A one-dimensional cluster ABCD with contact forces

The real line holds one particle A of mass 2, one particle B of mass 2, one particle C of mass 1 and one particle D of mass 3. H = Σpᵢ²/2mᵢ + Σgᵢⱼδ(xᵢ − xⱼ) over six pairs (ħ = 1), where g(AB) = 0, g(AC) = 2, g(AD) = −1, g(BC) = −4, g(BD) = −1 and g(CD) = 0. Is ABCD stable, and where is the bottom E of its spectrum?

Decimal bounds are rounded outwards (lower ones down, upper ones up). Percentages come from the printed bounds.

A pair of reduced mass μ has the cusp exp(−κ|x|), with κ = −μg: κ(AB) = 0 × 1 = 0, κ(AC) = −2 × 2/3 = −4/3, κ(AD) = 1 × 6/5 = 6/5, κ(BC) = 4 × 2/3 = 8/3, κ(BD) = 1 × 6/5 = 6/5 and κ(CD) = 0 × 3/4 = 0. So AD is bound at −½ × 6/5 × 1 = −3/5, BC is bound at −½ × 8/3 × 4 = −16/3 and BD is bound at −½ × 6/5 × 1 = −3/5.

Hall–Post: the internal kinetic energy is the sum of the pairs' relative ones with weights (mᵢ + mⱼ)/8, and each weight divides that pair's energy. Dropping the AC repulsion leaves E ≥ −(3/5)/(5/8) − (16/3)/(3/8) − (3/5)/(5/8) = −3632/225 ≥ −16.1423.

Barta: E is at least the least Hψ/ψ of any positive ψ. The product ψ of the six cusps cancels every δ, and decays in each gap at the rate a = Σκ of the pairs spanning it. With vᵢ = −∂ᵢ ln ψ/mᵢ, the twelve orderings up to reflection have
ordering | a | v | Hψ/ψ = −Σ½mv²
ABCD | −2/15, 56/15, 12/5 | 1/15, −29/15, 4/3, 4/5 | −1258/225
ABDC | −2/15, 56/15, 4/3 | 1/15, −29/15, 4/5, 4/3 | −1258/225
ACBD | −2/15, 58/15, 12/5 | 1/15, −4, 11/15, 4/5 | −2138/225
ACDB | −2/15, 58/15, 58/15 | 1/15, −4, 0, 29/15 | −2642/225
ADBC | −2/15, −2/15, 4/3 | 1/15, 0, −11/15, 4/3 | −322/225
ADCB | −2/15, −2/15, 58/15 | 1/15, 0, −4, 29/15 | −2642/225
BACD | 58/15, 56/15, 12/5 | −29/15, 1/15, 4/3, 4/5 | −1258/225
BADC | 58/15, 56/15, 4/3 | −29/15, 1/15, 4/5, 4/3 | −1258/225
BCAD | 58/15, −2/15, 12/5 | −29/15, 4, −19/15, 4/5 | −3218/225
BDAC | 58/15, 58/15, 4/3 | −29/15, 0, 19/15, 4/3 | −1402/225
CABD | 4/3, 58/15, 12/5 | −4/3, −19/15, 11/15, 4/5 | −898/225
CBAD | 4/3, −2/15, 12/5 | −4/3, 11/15, −19/15, 4/5 | −898/225
The least value, in BCAD, proves E ≥ −3218/225 ≥ −14.3023. The rate between AD and BC is −2/15, so ψ is not normalizable and is no trial state.

The v need not be a gradient. Squaring ∂ᵢ + mᵢvᵢ proves E ≥ −max Σ½mv² whenever the separation speeds of two neighbours, before and after their exchange, add up to at least −2g: 0 for AB, −4 for AC, 2 for AD, 8 for BC, 2 for BD and 0 for CD. The optimum rounds to this, with v reversed and negated in mirror images.
ordering | v | Σ½mv²
ABCD | 0, −1.9, 2.17, 0.54 | 6.40185
ABDC | 0, −1.9, 0.54, 2.17 | 6.40185
ACBD | 0, −3.27, 0.66, 0.66 | 6.43545
ACDB | 0, −2.58, −0.28, 1.72 | 6.4042
ADBC | −0.76, −0.18, −0.62, 3.29 | 6.42265
ADCB | −0.72, 0.03, −2.27, 1.82 | 6.4086
BACD | −1.79, 0.47, 0.38, 0.75 | 4.34095
BADC | −1.94, 0.12, 0.87, 1.03 | 5.4438
BCAD | −1.35, 2.7, −0.75, 0.5 | 6.405
BDAC | −1.78, 0, 1.42, 0.74 | 5.4586
CABD | −1.28, −1.62, 0.66, 1.06 | 5.5646
CBAD | −2.63, 1.32, −0.85, 0.57 | 6.4107
In ADBC, for instance, AD has 0.58 + 1.42 = 2 with DABC, DB has −0.44 + 2.44 = 2 with ABDC and BC has 3.91 + 4.09 = 8 with ADCB. Hence E ≥ −6.43545.

For an upper bound, let the rate in a gap depend freely on the two groups that it separates: a = 0.01 for A–BCD, 3.7 for B–ACD, 2.9 for C–ABD, 1.4 for D–ABC, 3.7 for AB–CD, 2.9 for AC–BD and 1.4 for AD–BC.
ordering | probability, rounded to sum to 1 | v | Σ½mv² | contacts Σga
ABCD | 0.1804 | −0.005, −1.845, 2.3, 7/15 | 6.376 | −14.8
ABDC | 0.0871 | −0.005, −1.845, 4/15, 2.9 | 7.716 | −3.7
ACBD | 0.2302 | −0.005, −2.89, 0.75, 7/15 | 5.065 | 0.02 − 11.6 − 1.4 = −12.98
ACDB | 0.0871 | −0.005, −2.89, −4/15, 1.85 | 7.705 | 0.02 − 3.7 = −3.68
ADBC | 0.2302 | −0.005, −139/300, −0.75, 2.9 | 5.090 | −0.01 − 1.4 − 11.6 = −13.01
ADCB | 0.1804 | −0.005, −139/300, −2.3, 1.85 | 6.390 | −0.01 − 14.8 = −14.81
BACD | 0.0004 | −1.85, 0, 2.3, 7/15 | 6.394 | 7.4
BADC | 0.0002 | −1.85, 0, 4/15, 2.9 | 7.734 | −3.7
BCAD | 0.0013 | −1.85, 2.3, 0, 7/15 | 6.394 | −14.8 + 2.8 − 1.4 = −13.4
BDAC | 0.0003 | −1.85, 4/15, 0, 2.9 | 7.734 | −3.7 − 2.9 + 5.8 = −0.8
CABD | 0.0008 | −2.9, 0, 0.75, 7/15 | 5.094 | 5.8 − 1.4 = 4.4
CBAD | 0.0016 | −2.9, 0.75, 0, 7/15 | 5.094 | −11.6 − 1.4 = −13
The unrounded entries give E ≤ −5.9876, and sums of 3, 8 and 24 such functions give −5.9975, −6.0099 and −6.0209 (1.2 s).

Against E ≤ −6.0209, relative gaps are 168% for Hall–Post, 138% for Barta and 6.5% for the unrounded v, whose bound is −6.4126 (30 ms). Dropping the AC repulsion lowers that to −6.719.

The same bound on the fragments gives thresholds of at least −6.0620 for A + BCD, −89/15 for AD + BC, at least −5.3334 for D + ABC, at least −1.2523 for C + ABD, at least −0.6001 for B + ACD, −3/5 for AC + BD and 0 for AB + CD. The upper bound is not below the value for A + BCD, so stability is left open.